A correlation in the three-state Potts antiferromagnet on the NbO net

The infinite NbO net has sites A, B and C in each cell (x,y,z). The bonds are A–B, A–B(−1,−1,0), A–C, A–C(−1,0,−1), B–C(0,1,0), B–C(0,0,−1) and their translates, where a bare letter means cell 0. Each site has one of the colours a, b, c, and δᵢⱼ is 1 for equal colours and 0 otherwise. The Boltzmann weight has a factor (1/3)^δᵢⱼ for each bond. Bound ⟨δᵢⱼ⟩ on sites A and C(−1,0,−1), averaged over the lattice's symmetries, in any periodic Gibbs state.

Bounds are rounded outwards (lower ones down, upper ones up), and the gaps between them come from the printed numbers.

Averaging over lattice symmetries and permuting the colours keeps a state Gibbs. In a Gibbs state any finite set of free sites has Boltzmann probabilities given its boundary (the Dobrushin–Lanford–Ruelle equations), but the boundary's distribution is unknown. So any quantity's average lies between its least and greatest conditional mean, and terms that average to zero by symmetry may be added to it first. The tables give these conditional means, with one boundary state for each distinct row of means, and in each ⟨X⟩ is the wanted average.

Let site 0 = A be free, with the boundary 1 = B, 2 = B(−1,−1,0), 3 = C, 4 = C(−1,0,−1). Take X = (δ₀₁ + δ₀₂ + δ₀₃ + δ₀₄)/4.
boundary | odds a:b:c | X
aaaa | 1:81:81 | 1/163
aaab | 1:9:27 | 3/37
aabb | 1:1:9 | 1/11
aabc | 1:3:3 | 2/7
X is least at aaaa, so ⟨X⟩ ≥ 1/163. X is greatest at aabc, so ⟨X⟩ ≤ 2/7.

Let sites 0 = B(−1,−1,0) and 1 = A be free, with the boundary 2 = A(−1,−1,0), 3 = C(−1,0,0), 4 = C(−1,−1,−1), 5 = B, 6 = C, 7 = C(−1,0,−1). Take X = δ₀₁ and Y = (δ₀₂ + δ₀₃ + δ₀₄ + δ₁₅ + δ₁₆ + δ₁₇)/6. By symmetry ⟨X⟩ = ⟨Y⟩.
boundary | X | Y | X − (5/11)(X − Y)
aaaaaa | 0.237 | 0.026 | 0.141
aaaaab | 5/23 | 77/897 | 0.158
aaaabb | 7/41 | 45/533 | 0.132
aaaabc | 1/7 | 29/165 | 0.158
aaabbb | 0.1043 | 37/2503 | 0.064
aaabbc | 3/49 | 0.054 | 0.058
aabaab | 7/25 | 173/975 | 0.2334
aabaac | 55/397 | 0.115 | 0.128
aababb | 29/111 | 59/333 | 0.223
aababc | 1/7 | 3/13 | 0.183
aabacc | 1/11 | 47/429 | 0.099
aabbcc | 9/151 | 47/453 | 0.080
abcabc | 1/7 | 1/3 | 0.229
X is least at aabbcc, so ⟨X⟩ ≥ 9/151. X − (5/11)(X − Y) is greatest at aabaab, so ⟨X⟩ ≤ 0.2334.

Using every such identity gives a linear program for the boundary states' probabilities. Each row below adds one set of free sites, which replaces any that it contains. Gaps are relative to |⟨δᵢⱼ⟩ − 1/3|, the distance from random states, which is 0.195 at the Monte Carlo estimate ⟨δᵢⱼ⟩ ≈ 0.138.
region added | unknowns | ⟨δᵢⱼ⟩ ≥ | ⟨δᵢⱼ⟩ ≤ | gap | time
each single site | 6 | 0.006 | 0.286 | 144% | <0.01 s
B(−1,−1,0), A | 34 | 0.061 | 0.230 | 87% | 0.01 s
A, B, A(1,1,0) | 232 | 0.070 | 0.203 | 68% | 0.2 s
C(−1,−1,−1), B(−1,−1,0), A | 564 | 0.077 | 0.185 | 55% | 0.7 s

In row 2, the range is [0.059, 0.281] from one region and its own symmetries alone, the same with identities between single sites and [0.061, 0.230] with those between pairs. The largest shifts, in total variation, that each neighbour alone can cause in a site's distribution sum to as much as 4×18/37 ≈ 1.95, so Dobrushin's criterion does not apply. With the weight (1/3)^(δᵢⱼ) changed to w^(δᵢⱼ), row 2 gives [0.012, 0.210] at w = 1/8, [0.024, 0.217] at w = 1/5, [0.138, 0.250] at w = 1/2 and [0.221, 0.273] at w = 2/3.